An SU(N) antiferromagnet on a graph of six sites and eight bonds

Each site has one of N colours A, B, …, and Pᵢⱼ swaps two sites. Enclose the lowest eigenvalue E₀ of
  (a) H = P₁₂ + 2P₂₃ + 2P₂₄ + 3P₃₄ + 2P₃₅ + 2P₃₆ + 2P₄₅ + 2P₄₆, with N = 3
  (b) H = P₁₂ + P₂₃ + P₂₄ + 3P₃₄ + 3P₃₅ + 3P₃₆ + P₄₅ + P₄₆, with N = 3
  (c) H = 3P₁₂ + 3P₂₃ + 3P₂₄ + 2P₃₄ + 3P₃₅ + 3P₃₆ + 3P₄₅ + 3P₄₆, with N = 3
  (d) H = 2P₁₂ + 2P₂₃ + 2P₂₄ + P₃₄ + 2P₃₅ + P₃₆ + 2P₄₅ + P₄₆, with N = 4

Bounds are rounded outwards (lower ones down, upper ones up). Percentages come from the rounded numbers as printed.

(a) Each swap is ±1, so E₀ ≥ −16. A group of sites is classified by Young diagrams of at most N rows, written by their row lengths. The sum of the swaps of a new site with the group equals the content of the new box, its column minus its row (Jucys and Murphy). Too few colours forbid the lowest contents. The swaps of two new sites with a group add up to their two contents minus their own swap, which must be 1 if their boxes share a row and −1 if they share a column. Split H into the left sides of
  (1/2)(P₂₃ + P₃₅ + P₃₆ + P₂₄ + P₄₅ + P₄₆) ≥ −3/2: adding 3 and 4 to {2, 5, 6} gives at least 1 + 2 − 1 from (1, 1, 1), 0 − 2 − 1 from (2, 1), −1 + 0 − 1 from (3)
  (3/2)(P₂₃ + P₃₄ + P₃₅ + P₃₆) ≥ −3: site 3's box has content at least 1 − N = −2
  (3/2)(P₂₄ + P₃₄ + P₄₅ + P₄₆) ≥ −3: site 4's box has content at least −2
  P₁₂ ≥ −1
The shared terms add up: 1/2 + 3/2 = 2 for P₂₃, P₃₅, P₃₆, P₂₄, P₄₅, P₄₆; 3/2 + 3/2 = 3 for P₃₄. So E₀ ≥ −17/2 = −8.5.

For an upper bound, take the antisymmetric states of colours AB on sites 1 and 2; ABC on sites 3, 4 and 5; B on site 6. A swap is −1 within a group, and between groups its mean is the chance that the two colours agree. So ⟨H⟩ = −1 + 2·(1/3) + 2·(1/3) + 3·(−1) + 2·(−1) + 2·(1/3) + 2·(−1) + 2·(1/3) = −16/3 ≤ −5.3333.

Hence −8.5 ≤ E₀ ≤ −5.3333, a gap of 30% of the trial energy's depth below the spectrum's mean (at 16/3). Numerically (uncertified) E₀ ≈ −7.5768, so the upper bound has 71% of the slack.

(b) Each swap is ±1, so E₀ ≥ −14. Split H into the left sides of
  (1/2)(P₂₃ + P₃₅ + P₃₆ + P₂₄ + P₄₅ + P₄₆) ≥ −3/2: adding 3 and 4 to {2, 5, 6} gives at least 1 + 2 − 1 from (1, 1, 1), 0 − 2 − 1 from (2, 1), −1 + 0 − 1 from (3)
  2(P₃₄ + P₃₅ + P₃₆) ≥ −4: site 3's box has content at least −2
  (1/2)(P₂₃ + P₃₄ + P₃₅ + P₃₆) ≥ −1: site 3's box has content at least −2
  (1/2)(P₂₄ + P₃₄ + P₄₅ + P₄₆) ≥ −1: site 4's box has content at least −2
  P₁₂ ≥ −1
Here 1/2 + 1/2 = 1 for P₂₃, P₂₄, P₄₅, P₄₆; 1/2 + 2 + 1/2 = 3 for P₃₅, P₃₆; 2 + 1/2 + 1/2 = 3 for P₃₄. So E₀ ≥ −17/2 = −8.5.

For an upper bound, take the antisymmetric states of colours ABC on sites 1, 2 and 5; ABC on sites 3, 4 and 6. So ⟨H⟩ = −1 + 1/3 + 1/3 + 3·(−1) + 3·(1/3) + 3·(−1) + 1/3 − 1 = −6.

Hence −8.5 ≤ E₀ ≤ −6, a gap of 23% of the trial energy's depth below the spectrum's mean (at 14/3). Numerically E₀ ≈ −7.5534, so the upper bound has 62% of the slack.

(c) Each swap is ±1, so E₀ ≥ −23. Split H into the left sides of
  2(P₂₃ + P₃₅ + P₃₆ + P₂₄ + P₄₅ + P₄₆) ≥ −6: adding 3 and 4 to {2, 5, 6} gives at least 1 + 2 − 1 from (1, 1, 1), 0 − 2 − 1 from (2, 1), −1 + 0 − 1 from (3)
  P₂₃ + P₃₄ + P₃₅ + P₃₆ ≥ −2: site 3's box has content at least −2
  P₂₄ + P₃₄ + P₄₅ + P₄₆ ≥ −2: site 4's box has content at least −2
  3P₁₂ ≥ −3
Here 2 + 1 = 3 for P₂₃, P₃₅, P₃₆, P₂₄, P₄₅, P₄₆; 1 + 1 = 2 for P₃₄. So E₀ ≥ −13.

For an upper bound, take the antisymmetric states of colours ABC on sites 1, 2 and 3; ABC on sites 4, 5 and 6. So ⟨H⟩ = 3·(−1) + 3·(−1) + 3·(1/3) + 2·(1/3) + 3·(1/3) + 3·(1/3) + 3·(−1) + 3·(−1) = −25/3 ≤ −8.3333.

Hence −13 ≤ E₀ ≤ −8.3333, a gap of 29% of the trial energy's depth below the spectrum's mean (at 23/3). Numerically E₀ ≈ −10.0820, so the lower bound has 63% of the slack.

(d) Each swap is ±1, so E₀ ≥ −13. Split H into the left sides of
  P₂₃ + P₂₄ + P₃₅ + P₄₅ ≥ −4: adding 2 and 5 to {3, 4} gives at least −2 − 3 + 1 from (1, 1), −1 + 0 − 1 from (2)
  (1/2)(P₂₃ + P₃₅ + P₃₆ + P₂₄ + P₄₅ + P₄₆) ≥ −2: adding 3 and 4 to {2, 5, 6} gives at least 1 − 3 − 1 from (1, 1, 1), −2 − 3 + 1 from (2, 1), −1 + 0 − 1 from (3)
  (1/2)(P₂₃ + P₃₄ + P₃₅ + P₃₆) ≥ −3/2: site 3's box has content at least −3
  (1/2)(P₂₄ + P₃₄ + P₄₅ + P₄₆) ≥ −3/2: site 4's box has content at least −3
  2P₁₂ ≥ −2
Here 1 + 1/2 + 1/2 = 2 for P₂₃, P₂₄, P₃₅, P₄₅; 1/2 + 1/2 = 1 for P₃₆, P₄₆, P₃₄. So E₀ ≥ −11.

For an upper bound, take the antisymmetric states of colours AD on sites 1 and 6; ABCD on sites 2, 3, 4 and 5. So ⟨H⟩ = 2·(1/4) + 2·(−1) + 2·(−1) − 1 + 2·(−1) + 1/4 + 2·(−1) + 1/4 = −8.

Hence −11 ≤ E₀ ≤ −8, a gap of 27% of the trial energy's depth below the spectrum's mean (at 13/4). Numerically E₀ ≈ −9.3239, so the lower bound has 56% of the slack.